Glauber dynamics of the three-state Potts model on the square lattice

Every site of the square lattice (each site has 4 neighbours) has a colour a, b or c. A configuration's weight has a factor 2/3 per bond with equal colours. At rate 1 each site is redrawn given the rest. Bound the generator's least nonzero decay rate Δ, for all large periodic systems whose sides are multiples of 6 cells.

All bounds and ranges are rounded outwards (lower limits down, upper ones up). The percentage width comes from the printed bounds.

Dobrushin's bound. A one-site difference between two coupled copies heals at rate 1. It spreads to a neighbour no faster than its influence, the total variation by which it changes that neighbour's law. So Δ ≥ 1 − Σ influence. Throughout, outside neighbours are treated as independent, even if shared or adjacent, which only adds cases. A site's law, as one neighbour (the partner) changes, with one row for each value of its odds, up to symmetry:
other neighbours | odds a:b:c without the partner | odds if the partner is a, b, c | influence
abc | 1:1:1 | 2:3:3, 3:2:3, 3:3:2 | 1/8
aab | 4:6:9 | 8:18:27, 4:4:9, 2:3:3 | 21/136
aaa | 8:27:27 | 16:81:81, 8:18:27, 8:27:18 | 9/53
Here 1 − (4·9/53) gives Δ ≥ 17/53.

Pairs. Minus the generator is a sum H of projectors hₓ = 1 − (conditional average over site x), which commute unless adjacent, so H² ≥ H + Σ{h,h′} over bonds. Also {h,h′} ≥ −c(h + h′), with c the two sites' maximal correlation given the rest. The largest distinct values:
their odds without each other | joint weights | c²
8:27:27, 8:27:27 | [[128,648,648], [648,1458,2187], [648,2187,1458]] | 81/2809
So the largest c equals the largest influence, and this gains nothing on Dobrushin.

The coefficient of h may depend on the other sites, which h leaves alone. An exact check shows {h,h′} + ah + a′h′ ≥ 0 with these a, listed by the site's odds without its partner, for partner a, b, c:
8:27:27 → 0.15, 0.18, 0.18; 27:8:27 → 0.18, 0.15, 0.18; 9:4:6 → 0.17, 0.14, 0.15; 9:6:4 → 0.17, 0.15, 0.14; 27:27:8 → 0.18, 0.18, 0.15; 4:6:9 → 0.14, 0.15, 0.17; 4:9:6 → 0.14, 0.17, 0.15; 6:4:9 → 0.15, 0.14, 0.17; 6:9:4 → 0.15, 0.17, 0.14; 1:1:1 → 0.13, 0.13, 0.13
Over its bonds, a site's a add up, for example, to 0.18 + 3·0.14 = 0.6 amid aaab; 2·0.15 + 2·0.15 = 0.6 amid aabb; 0.17 + 0.17 + 2·0.13 = 0.6 amid aabc; 2·0.15 + 2·0.15 = 0.6 amid aacc; 0.17 + 0.17 + 2·0.13 = 0.6 amid abbc; 0.17 + 0.17 + 2·0.13 = 0.6 amid abcc; 2·0.15 + 2·0.15 = 0.6 amid bbcc. The largest possible sum is 0.6, so Δ ≥ 0.4.

Clusters. A semidefinite program shares the products in H² among the bonds and the connected sets of k sites, so that each set's Σb{h,h′} + Σah is ≥ 0 for every boundary. Then Δ ≥ 1 − Σa, summed over the sets that contain a site.
k | shapes | boundary cases | Δ ≥ (each a constant) | Δ ≥ (each a depends on the neighbours) | unknowns in the latter | seconds
2 | 1 | 55 | 0.320 | 0.419 | 30 | 0.05
3 | 1 | 385 | 0.361 | 0.439 | 98 | 4
Without the positive products of non-neighbours, k = 3 gives 0.435.

Upper bound. Δ ≤ ⟨H²⟩/⟨H⟩ for any test function. Take Σεₓuₓ, with u = 1, 0, 0 on a, b, c and ε alternating in sign. With dₓ = hₓuₓ, the ratio is 1 + 2Σ_bonds Re(ε*ε′)⟨dd′⟩/Σ_sites |ε|²⟨d²⟩. Each average lies between its extremes over all boundary conditions of a surrounding patch:
patch | ⟨d²⟩ | ⟨dd′⟩ | Δ ≤
8 sites (0.03 s) | 0.19 to 0.229 | 0.0216 to 0.0296 | 0.623
10 sites (0.06 s) | 0.194 to 0.223 | 0.0221 to 0.0285 | 0.604
12 sites (0.4 s) | 0.195 to 0.218 | 0.0227 to 0.0275 | 0.584
Per cell, the last is 1 + (−4·0.0227)/(0.218). So 0.439 ≤ Δ ≤ 0.584, a width of 25% of the upper bound.